The low levels of Li₆H¹⁸⁺ as a hexagonal pyramid

Nuclei 1–6 (charge 3) are at height z = 0, 0.5 from the z axis, at azimuths 0°, 60°, …, 300°; nucleus 7 (charge 1) is at (0,0,0.5). They are held fixed. An electron in ℝ³, at distances r₁, …, r₇ from them, has H = −½Δ − 3/r₁ − … − 3/r₆ − 1/r₇ in atomic units. Which levels lie below −16.245, and in what order?

Bounds are rounded outwards (lower ones down, upper ones up). Gaps come from the printed bounds.

The point group C₆v makes the sites within {1–6} equivalent. Its 6 symmetry sectors are named here by a function that belongs to each, about the centroid, (s) being the invariant one and φ the azimuth; (x,y) and (xy) are 2-fold. The second level of (s) is called 2(s). One s orbital on each of the 7 sites spans 2×(s), (x,y), (xy) and (cos 3φ), and the 21 p orbitals span 3×(s), 4×(x,y), 3×(xy), 2×(cos 3φ), (sin 3φ) and (sin 6φ).

The table gives the distances Rᵢⱼ and, from their unrounded values, the potential of the other charges Zⱼ and ⟨H⟩ (rounded up) in each nucleus's own 1s orbital.
site | to 1 | to 2 | to 3 | to 4 | to 5 | to 6 | to 7 | Σ Zⱼ/Rᵢⱼ | 1s energy
1 | 0 | 0.5 | 0.866 | 1 | 0.866 | 0.5 | 0.707 | 23.3 | −26.1
7 | 0.707 | 0.707 | 0.707 | 0.707 | 0.707 | 0.707 | 0 | 25.5 | −15.3

By Birman–Schwinger, the levels below −(5.7)²/2 are as many as the eigenvalues above 5.7 of Σ ZᵢPᵢₙ/n, where Zᵢ is site i's charge and Pᵢₙ projects on its shell n of Sturmians (hydrogen orbitals with exponent 5.7) in the inner product of −½Δ + 16.245. Past shell N, replacing 1/n by 0 can only lower that count, and by 1/(N+1) only raise it. The larger count is finite once 19/(N+1) < 5.7, from N = 3 on. Interval arithmetic gives these numbers of levels in each sector, and of states in all:
N | (s) | (x,y) | (xy) | others | states | time
2 | ≥1 | ≥0 | ≥0 | ≥0 | ≥1 | 5 ms
3 | 1–4 | 1–3 | 0–2 | 0–2 | 3–16 | 20 ms
4 | 2–3 | 1 | 0–1 | 0–1 | 4–8 | 20 ms
6 | 3 | 1 | 1 | 0 | 7 | 40 ms
So exactly 7 states, not counting spin, lie below −16.245.

Moving the exponent from 5.7 until a count changes encloses each level E.
level | N=4 (40 ms) | N=8 (0.2 s) | N=13 (1.5 s) | functions | last gap/(−E)
1(s) | [−32.2, −30.3] | [−31.80, −31.67] | [−31.764, −31.729] | 575 | 0.1%
2(s) | [−20.9, −19.4] | [−20.702, −20.669] | [−20.6939, −20.6884] | 575 | 0.03%
3(s) | [−18.3, −14.4] | [−17.70, −17.58] | [−17.669, −17.651] | 575 | 0.1%
1(x,y) | [−27.5, −23.5] | [−26.73, −26.49] | [−26.661, −26.602] | 957 | 0.2%
1(xy) | [−21.7, −14.1] | [−20.07, −19.68] | [−19.963, −19.883] | 951 | 0.4%
Of 7 pairs of levels in different sectors, these columns order 5, 7 and 7. N = 13 proves 1(s) < 1(x,y) < 2(s) < 1(xy) < 3(s).

The first excitation, to 1(x,y), costs between 5.06 and 5.17.

With all lengths times 2, N = 13 gives 1(s) in [−18.023, −17.929], 1(x,y) in [−16.89, −16.74], 2(s) in [−13.201, −13.144], 1(xy) in [−15.08, −14.87] and 3(s) in [−12.671, −12.631]. So on the way 2(s) crosses 1(xy).